Classical Heisenberg spins on the pyrochlore lattice, with J₁, J₂ and J₃

The infinite pyrochlore lattice has sites (0,0,0), (1,1,0), (1,0,1), (0,1,1), repeated with periods (2,2,0), (2,0,2) and (0,2,2), with metric R² = x² + y² + z². Each site has a classical unit vector S in three dimensions, and H = Σ J Sᵢ·Sⱼ, counting each pair once, with couplings labelled by symmetry class.

class | R² | example | pairs per site
1 | 2 | (0,0,0) to (1,1,0) | 3
2 | 6 | (0,0,0) to (2,−1,1) | 6
3 | 8 | (0,0,0) to (−2,2,0), no site at its midpoint | 3

Bound the ground-state energy per site, E₀, for (J₁, J₂, J₃) = (10, 1, 1), (20, −13, 7), (5, −1, 1) and (4, 1, 2).

Decimal bounds are rounded outwards (lower ones down, upper ones up). Gaps come from the printed bounds.

The Luttinger–Tisza method relaxes |S| = 1 on every site to ⟨|S|²⟩ = 1 on average. The energy is then a quadratic form in Fourier modes, so E₀ ≥ min λ(k), where λ is the lowest eigenvalue of Λ = ½ Σ J e^(ik·r), summed over the separations r from one sublattice to another. Here k·r = ux + vy + wz, and the sublattices are those of (0,0,0), (0,1,1), (1,0,1) and (1,1,0). The nonzero upper entries are
Λ₁₁ = J₃(cos(2u−2w) + cos(2u−2v) + cos(2v−2w))
Λ₁₂ = J₁ cos(v+w) + J₂(cos(2u+v−w) + cos(2u−v+w))
Λ₁₃ = J₁ cos(u+w) + J₂(cos(u+2v−w) + cos(u−2v−w))
Λ₁₄ = J₁ cos(u+v) + J₂(cos(u−v+2w) + cos(u−v−2w))
Λ₂₂ = J₃(cos(2u+2v) + cos(2u+2w) + cos(2v−2w))
Λ₂₃ = J₁ cos(u−v) + J₂(cos(u+v+2w) + cos(u+v−2w))
Λ₂₄ = J₁ cos(u−w) + J₂(cos(u+2v+w) + cos(u−2v+w))
Λ₃₃ = J₃(cos(2u+2v) + cos(2u−2w) + cos(2v+2w))
Λ₃₄ = J₁ cos(v−w) + J₂(cos(2u+v+w) + cos(2u−v−w))
Λ₄₄ = J₃(cos(2u+2w) + cos(2u−2v) + cos(2v+2w))

Symmetric points of the zone, with some exact eigenvalues, are:
k₁ = (0°, 0°, 0°): 3J₃ − J₁ − 2J₂ (×3), 3J₁ + 6J₂ + 3J₃
k₂ = (90°, 0°, 0°): J₁ − 2J₂ − J₃ (×2), 2J₂ − J₁ − J₃ (×2)
k₃ = (90°, 45°, 0°): J₁ − 2J₂ − J₃ (×2), 2J₂ − J₁ − J₃ (×2)
k₄ = (45°, 45°, 45°): −J₁ − J₃ (×2), 2J₁ − J₃, 3J₃

For (10, 1, 1), in terms of each class's mean C = ⟨Sᵢ·Sⱼ⟩, the energy per site is E = 30C₁ + 6C₂ + 3C₃ ≥ −39. A squared sum of the spins a, b, c, … of a cluster is never negative, and averaging it over the cluster's symmetry images constrains these means. Brackets give the classes of its pairs. Elaborate squares can do better than simple ones, but are listed only where they match the best bound from λ.
On the regular tetrahedron a (0,0,0), b (1,1,0), c (1,0,1), d (0,1,1) [all pairs in class 1], ⟨|a + b + c + d|²⟩ = 4 + 12C₁, so L₁ = 1 + 3C₁ ≥ 0.
On the 6-site cluster a (1,1,0), b (2,2,0), c (1,0,1), d (0,1,1), e (2,0,2), f (0,2,2) [ab, ac, ad, cd, ce, df in class 1; ae, af, bc, bd, cf, de in 2; be, bf, ef in 3], ⟨|a + b + c + d + e + f|²⟩ = 6 + 12C₁ + 12C₂ + 6C₃, so L₂ = 1 + 2C₁ + 2C₂ + C₃ ≥ 0. So E + 11 = 8L₁ + 3L₂ ≥ 0.
In floating point, λ = −9, −9, −9, −11 at the symmetric points. The least found is −11, at k₄.
Collinear spins at azimuth k·r + φ on the site at r (one φ for each sublattice), with k = (0°, 0°, 0°), φ = (0°, 180°, 180°, 0°), all at polar angle 90° (as whenever none is given), have C = (−1/3, −1/3, 1) and E = −9. Noncoplanar spins with k = (45°, 45°, −45°), φ = (0°, −120°, 120°, 0°) and polar angles (71.6°, 71.6°, 71.6°, 180°) have C = (−0.33310, −0.10801, 0.09963) and E ≤ −10.3421. Coplanar spins with periods (2,0,2), (2,4,−2), (−2,4,2), pointing along [−1,−1,1] at (0,0,0), (5,1,0), (3,2,1), (1,3,2); [1,1,−1] at (1,1,0), (4,0,0), (3,3,0), (1,2,3); [−1,1,−1] at (1,0,1), (0,2,2), (4,1,1), (2,3,1); [1,−1,1] at (0,1,1), (2,2,0), (5,0,1), (0,3,3), have C = (−1/3, 0, −1/3) and E = −11. So E₀ = −11. Relative to the size of the upper bound, the gaps were 255% (bonds) and 0 (squares). The lower bound used only ⟨|S|²⟩ = 1, so it holds for every mode. The uniform mode has eigenvalue 39, so at magnetization M, E ≥ −11 + 50M², and a field h ≥ 100, which adds −hM, saturates the spins.

For (20, −13, 7), E = 60C₁ − 78C₂ + 21C₃ ≥ −159.
On a (1,1,0), b (2,2,0), c (1,0,1), d (0,1,1), e (2,0,2) [ab, ac, ad, cd, ce in 1; ae, bc, bd, de in 2; be in 3], ⟨|a − b + c + 2d − e|²⟩ = 8 + 6C₁ − 12C₂ + 2C₃, so L₃ = 4 + 3C₁ − 6C₂ + C₃ ≥ 0.
On the sites of L₂, ⟨|a − b + c + d − e − f|²⟩ = 6 − 12C₂ + 6C₃, so L₄ = 1 − 2C₂ + C₃ ≥ 0. So E + 59 = 11L₁ + 9L₃ + 12L₄ ≥ 0.
Here λ = 3, −53, −53, −27 at the symmetric points. The least found is −54.0072, at k = (90°, 17.1°, 17.1°). A grid of N steps along each reciprocal period misses at most B(2π/N)²/8, where B sums bounds on Λ's second derivatives in those phases. With B = 309/2, the grids N = 8, 64, 8192 (refined only where needed, in interval arithmetic) have the least λ = −53.5612, −54.0066, −54.00717, and so prove E₀ ≥ −65.5, −54.20, −54.0072, in 6 s. The eigenvector there would need |S|² = (1.85, 1.85, 0.15, 0.15) on the sublattices.
Coplanar spins with k = (180°, −90°, 0°), φ = (0°, 0°, 0°, 0°) have C = (−1/3, 1/3, −1/3) and E = −53. So −54.0072 ≤ E₀ ≤ −53. The gaps were 200% (bonds), 11% (squares) and 1.9% (Luttinger–Tisza).

For (5, −1, 1), E = 15C₁ − 6C₂ + 3C₃ ≥ −24. Better, E + 8 = 5L₁ + 3L₄ ≥ 0.
Here λ = 0, −8, −8, −6 at the symmetric points. The least found is −8, at k₂ and k₃.
Coplanar spins with k = (90°, 0°, 0°), φ = (0°, 180°, 0°, 180°) have C = (−1/3, 1/3, −1/3) and E = −8. So E₀ = −8. The gaps were 200% (bonds) and 0 (squares).

For (4, 1, 2), E = 12C₁ + 6C₂ + 6C₃ ≥ −24.
On the sites of L₂, ⟨|a + 2b + c + d + 2e + 2f|²⟩ = 15 + 18C₁ + 24C₂ + 24C₃, so L₅ = 5 + 6C₁ + 8C₂ + 8C₃ ≥ 0. So E + 25/4 = (5/2)L₁ + (3/4)L₅ ≥ 0.
Here λ = 0, −4, −4, −6 at the symmetric points. The least found is −25/4, at k = (52.2°, 52.2°, 0°). The eigenvector there would need |S|² = (0, 2, 2, 0) on the sublattices.
Coplanar spins with k = (0°, 90°, 0°), φ = (0°, 180°, 180°, 0°) have C = (−1/3, 1/3, −1/3) and E = −4. Noncoplanar spins with k = (45°, 45°, −45°), φ = (0°, 120°, −120°, 180°) and polar angles (104.5°, 104.5°, 104.5°, 0°) have C = (−0.32817, −0.09384, 0.06269) and E ≤ −4.1249. Coplanar spins with periods (2,0,2), (2,4,−2), (−2,4,2), pointing along [0,0,−1] at (0,0,0), (2,2,0), (5,1,0), (1,3,2); [0,0,1] at (1,1,0), (4,0,0), (0,2,2), (3,3,0); [0,−1,0] at (1,0,1), (4,1,1), (2,3,1), (1,2,3); [0,1,0] at (0,1,1), (5,0,1), (3,2,1), (0,3,3), have C = (−1/3, 0, −1/3) and E = −6. So −25/4 ≤ E₀ ≤ −6. The gaps were 300% (bonds) and 4.2% (squares).